A sum of squares for the cluster model in a field on an infinite decorated chain of three sites per cell

Each site has a spin ½ with Pauli matrices X, Y, Z, and a string is a product of these. H is the sum of h over all shifts of the site numbers by multiples of 3. Enclose the ground-state energy per cell, e₀, for
  (a) h = −2Z₁Z₂X₄Z₆Z₇ − 3X₂Z₃Z₄Z₆ − 2Z₂Z₄Z₅X₆ − 3Y₁ − 2Y₂ − 2Y₃
  (b) h = −2Z₁Z₂X₄Z₆Z₇ − 2X₂Z₃Z₄Z₆ − 2Z₂Z₄Z₅X₆ − 2X₁ − 3X₂ − X₃

Bounds are rounded outwards (lower ones down, upper ones up). Unless stated otherwise, percentages come from the rounded numbers as printed.

(a) Giving each term its own lowest eigenvalue, e₀ ≥ −14. The aim is to write the energy as a constant plus squares A†A, whose means cannot be negative. H is unchanged by shifts. Average the ground state over them, and write ≃ between operators that then have equal means. In A†A, two strings with real coefficients leave a cross term only if they commute, and a relative factor i reverses that. Take
  A₁ = 3Y₅ − 2Y₇ − iZ₂Z₄X₅X₆
    A₁†A₁ = 14 − 12Y₅Y₇ − 6Z₂Z₄Z₅X₆ ≃ 14 − 12Y₂Y₄ − 6Z₂Z₄Z₅X₆
  A₂ = 9X₂Z₃Z₄Z₆ − Y₁ + 3iX₂Z₃X₄Z₆ − 3iZ₂Z₃Z₄Z₆ − 3Y₂Z₃Z₅Y₆ − 4Z₁Y₂Z₃Y₄Z₇
    A₂†A₂ = 125 − 18Y₁X₂Z₃Z₄Z₆ − 54Y₄ − 54Y₂ − 54Z₂Z₄Z₅X₆ − 72Z₁Z₂X₄Z₆Z₇ + 6Y₁Y₂Z₃Z₅Y₆ + 18Y₂Y₄ + 24Z₁Y₄Z₅Y₆Z₇ ≃ 125 − 18Y₁X₂Z₃Z₄Z₆ − 54Y₁ − 54Y₂ − 54Z₂Z₄Z₅X₆ − 72Z₁Z₂X₄Z₆Z₇ + 6Y₁Y₂Z₃Z₅Y₆ + 18Y₂Y₄ + 24Z₁Y₄Z₅Y₆Z₇
  A₃ = 6 − 3Y₅ − 4Z₁Y₄Z₅Y₆Z₇
    A₃² = 61 − 36Y₅ − 48Z₁Y₄Z₅Y₆Z₇ ≃ 61 − 36Y₂ − 48Z₁Y₄Z₅Y₆Z₇
  A₄ = 6Z₂Z₄Z₅X₆ + 3iZ₂X₄Z₅X₆ − iX₂X₃Z₄Z₆ − 2iZ₂Z₄Z₅Z₆ − 4Y₂Z₃Z₅Y₆
    A₄†A₄ = 66 − 36Y₄ − 24Y₆ − 48X₂Z₃Z₄Z₆ + 12Y₄Y₆ − 8Z₂Y₃Z₄Z₅X₆ ≃ 66 − 36Y₁ − 24Y₃ − 48X₂Z₃Z₄Z₆ + 12Y₁Y₃ − 8Z₂Y₃Z₄Z₅X₆
  A₅ = 3X₂Z₃Z₄Z₆ + 2Y₁ − 3Y₃ + 4iX₂X₃Z₄Z₆ − Y₂Z₃Z₅Y₆
    A₅†A₅ = 39 + 12Y₁X₂Z₃Z₄Z₆ − 24Y₃ − 6Z₂Z₄Z₅X₆ − 12Y₁Y₃ − 4Y₁Y₂Z₃Z₅Y₆ − 24X₂Z₃Z₄Z₆ + 8Z₂Y₃Z₄Z₅X₆
Let W = 3A₁†A₁ + 2A₂†A₂ + A₃² + 3A₄†A₄ + 3A₅†A₅, and compare it with the energy term by term:
operator | coefficient in W | in 72h
Z₁Z₂X₄Z₆Z₇ | 2·(−72) = −144 | −144
X₂Z₃Z₄Z₆ | 3·(−48) + 3·(−24) = −216 | −216
Z₂Z₄Z₅X₆ | 3·(−6) + 2·(−54) + 3·(−6) = −144 | −144
Y₁ | 2·(−54) + 3·(−36) = −216 | −216
Y₂ | 2·(−54) − 36 = −144 | −144
Y₃ | 3·(−24) + 3·(−24) = −144 | −144
Y₂Y₄ | 3·(−12) + 2·18 = 0 | 0
Y₁X₂Z₃Z₄Z₆ | 2·(−18) + 3·12 = 0 | 0
Y₁Y₂Z₃Z₅Y₆ | 2·6 + 3·(−4) = 0 | 0
Z₁Y₄Z₅Y₆Z₇ | 2·24 − 48 = 0 | 0
Y₁Y₃ | 3·12 + 3·(−12) = 0 | 0
Z₂Y₃Z₄Z₅X₆ | 3·(−8) + 3·8 = 0 | 0
1 | 3·14 + 2·125 + 61 + 3·66 + 3·39 = 668 | 0
So 72h ≃ W − 668. As ⟨W⟩ ≥ 0, e₀ ≥ −167/18 ≥ −9.2778.

For an upper bound, start from the uniform mixture with Z₂Z₄Z₅X₆ = X₂Z₃Z₄Z₆ = Z₁Z₂X₄Z₆Z₇ = 1, repeated every three sites. With c = cos θ and s = sin θ, U = exp(iθG/2) has U†PU = cP + i·sPG if P anticommutes with G. Apply U, with all its repeats, in turn for
  G = X₂Z₃X₄Z₆, c₁ = 24/25, s₁ = 7/25
  G = Z₂Z₃Z₄Z₆, c₂ = 40/41, s₂ = −9/41
  G = Z₂Z₄Z₅Z₆, c₃ = 40/41, s₃ = −9/41
Only products of the fixed strings have nonzero means in the starting state, so ⟨Z₁Z₂X₄Z₆Z₇⟩ = c₁³c₂c₃ = 884736/1050625, ⟨X₂Z₃Z₄Z₆⟩ = c₁c₂c₃² = 61440/68921, ⟨Z₂Z₄Z₅X₆⟩ = c₁c₂²c₃ = 61440/68921, ⟨Y₁⟩ = s₁c₂c₃ = 448/1681, ⟨Y₂⟩ = −c₁s₂c₃² = 13824/68921, ⟨Y₃⟩ = −c₁c₂²s₃ = 13824/68921. This gives ⟨h⟩ = −2·(884736/1050625) − 3·(61440/68921) − 2·(61440/68921) − 3·(448/1681) − 2·(13824/68921) − 2·(13824/68921) ≤ −7.7433.

Hence −9.2778 ≤ e₀ ≤ −7.7433, a gap of 20% of the trial energy's depth below the spectrum's mean (at 0). A ring of 12 sites gives −8.038 (uncertified). Of the unrounded lower bound's slack in that ring, in shares rounded to add up, the squares in turn hold 11%, 32%, 21%, 21%, 15%.

(b) Term by term, e₀ ≥ −12. Average as before. Take
  A₁ = 6X₂ − 4X₆ − 5Z₃Z₄Z₆
    A₁² = 77 − 48X₂X₆ − 60X₂Z₃Z₄Z₆
  A₂ = 9 − 4Z₁Z₂X₄Z₆Z₇ − 3Z₂Z₄Z₅X₆ − 5X₂ − 2X₆ + iX₂Z₃Y₄Z₆
    A₂†A₂ = 136 − 72Z₁Z₂X₄Z₆Z₇ − 54Z₂Z₄Z₅X₆ − 90X₂ − 36X₆ + 24Z₁Y₄Z₅Y₆Z₇ + 12Z₂Z₄Z₅ − 6Y₂Z₃X₄Z₅Y₆ + 20X₂X₆ − 4X₂Z₃Y₄Y₆ ≃ 136 − 72Z₁Z₂X₄Z₆Z₇ − 54Z₂Z₄Z₅X₆ − 90X₂ − 36X₃ + 24Z₁Y₄Z₅Y₆Z₇ + 12Z₂Z₄Z₅ − 6Y₂Z₃X₄Z₅Y₆ + 20X₂X₆ − 4X₂Z₃Y₄Y₆
  A₃ = 4Z₁Z₂X₄Z₆Z₇ − 5Z₂Z₄Z₅X₆ + 2X₆ + 3iZ₂Z₄Y₅X₆ + iX₂Z₃Y₄Z₆
    A₃†A₃ = 55 − 40Z₁Y₄Z₅Y₆Z₇ − 20Z₂Z₄Z₅ − 30X₅ − 10Y₂Z₃X₄Z₅Y₆ + 4X₂Z₃Y₄Y₆ ≃ 55 − 40Z₁Y₄Z₅Y₆Z₇ − 20Z₂Z₄Z₅ − 30X₂ − 10Y₂Z₃X₄Z₅Y₆ + 4X₂Z₃Y₄Y₆
  A₄ = 4Z₂Z₄Z₅X₆ − X₄ − 3iZ₂Y₄Z₅X₆ − 2Y₂Z₃Z₅Y₆
    A₄†A₄ = 30 − 24X₄ − 16X₂Z₃Z₄Z₆ − 6Z₂Z₄Z₅X₆ + 4Y₂Z₃X₄Z₅Y₆ ≃ 30 − 24X₁ − 16X₂Z₃Z₄Z₆ − 6Z₂Z₄Z₅X₆ + 4Y₂Z₃X₄Z₅Y₆
Let W = 2A₁² + 5A₂†A₂ + 3A₃†A₃ + 15A₄†A₄:
operator | in W | in 180h
Z₁Z₂X₄Z₆Z₇ | 5·(−72) = −360 | −360
X₂Z₃Z₄Z₆ | 2·(−60) + 15·(−16) = −360 | −360
Z₂Z₄Z₅X₆ | 5·(−54) + 15·(−6) = −360 | −360
X₁ | 15·(−24) = −360 | −360
X₂ | 5·(−90) + 3·(−30) = −540 | −540
X₃ | 5·(−36) = −180 | −180
X₂X₆ | 2·(−48) + 5·20 = 4 | 0
Z₁Y₄Z₅Y₆Z₇ | 5·24 + 3·(−40) = 0 | 0
Z₂Z₄Z₅ | 5·12 + 3·(−20) = 0 | 0
Y₂Z₃X₄Z₅Y₆ | 5·(−6) + 3·(−10) + 15·4 = 0 | 0
X₂Z₃Y₄Y₆ | 5·(−4) + 3·4 = −8 | 0
1 | 2·77 + 5·136 + 3·55 + 15·30 = 1449 | 0
So 180h ≃ W − 1449 − 4X₂X₆ + 8X₂Z₃Y₄Y₆. As ⟨W⟩ ≥ 0 and no string's mean exceeds 1 in size, e₀ ≥ (−1449 − 4 − 8)/180 = −487/60 ≥ −8.1167.

For an upper bound, start from the uniform mixture with Z₂Z₄Z₅X₆ = X₂Z₃Z₄Z₆ = Z₁Z₂X₄Z₆Z₇ = 1, repeated every three sites. Apply U, with all its repeats, in turn for
  G = Z₁Y₂X₄Z₆Z₇, c₁ = 15/17, s₁ = −8/17
  G = X₂Z₃Y₄Z₆, c₂ = 24/25, s₂ = −7/25
Then ⟨Z₁Z₂X₄Z₆Z₇⟩ = c₁c₂² = 1728/2125, ⟨X₂Z₃Z₄Z₆⟩ = c₂ = 24/25, ⟨Z₂Z₄Z₅X₆⟩ = c₁²c₂ = 216/289, ⟨X₁⟩ = −s₂ = 7/25, ⟨X₂⟩ = −s₁ = 8/17, ⟨X₃⟩ = 0. This gives ⟨h⟩ = −2·(1728/2125) − 2·(24/25) − 2·(216/289) − 2·(7/25) − 3·(8/17) ≤ −7.0129.

Hence −8.1167 ≤ e₀ ≤ −7.0129, a gap of 16% of the trial energy's depth below the spectrum's mean (at 0). A ring of 12 sites gives −7.234. The squares hold 18%, 29%, 17%, 30%, and the leftover terms 6%.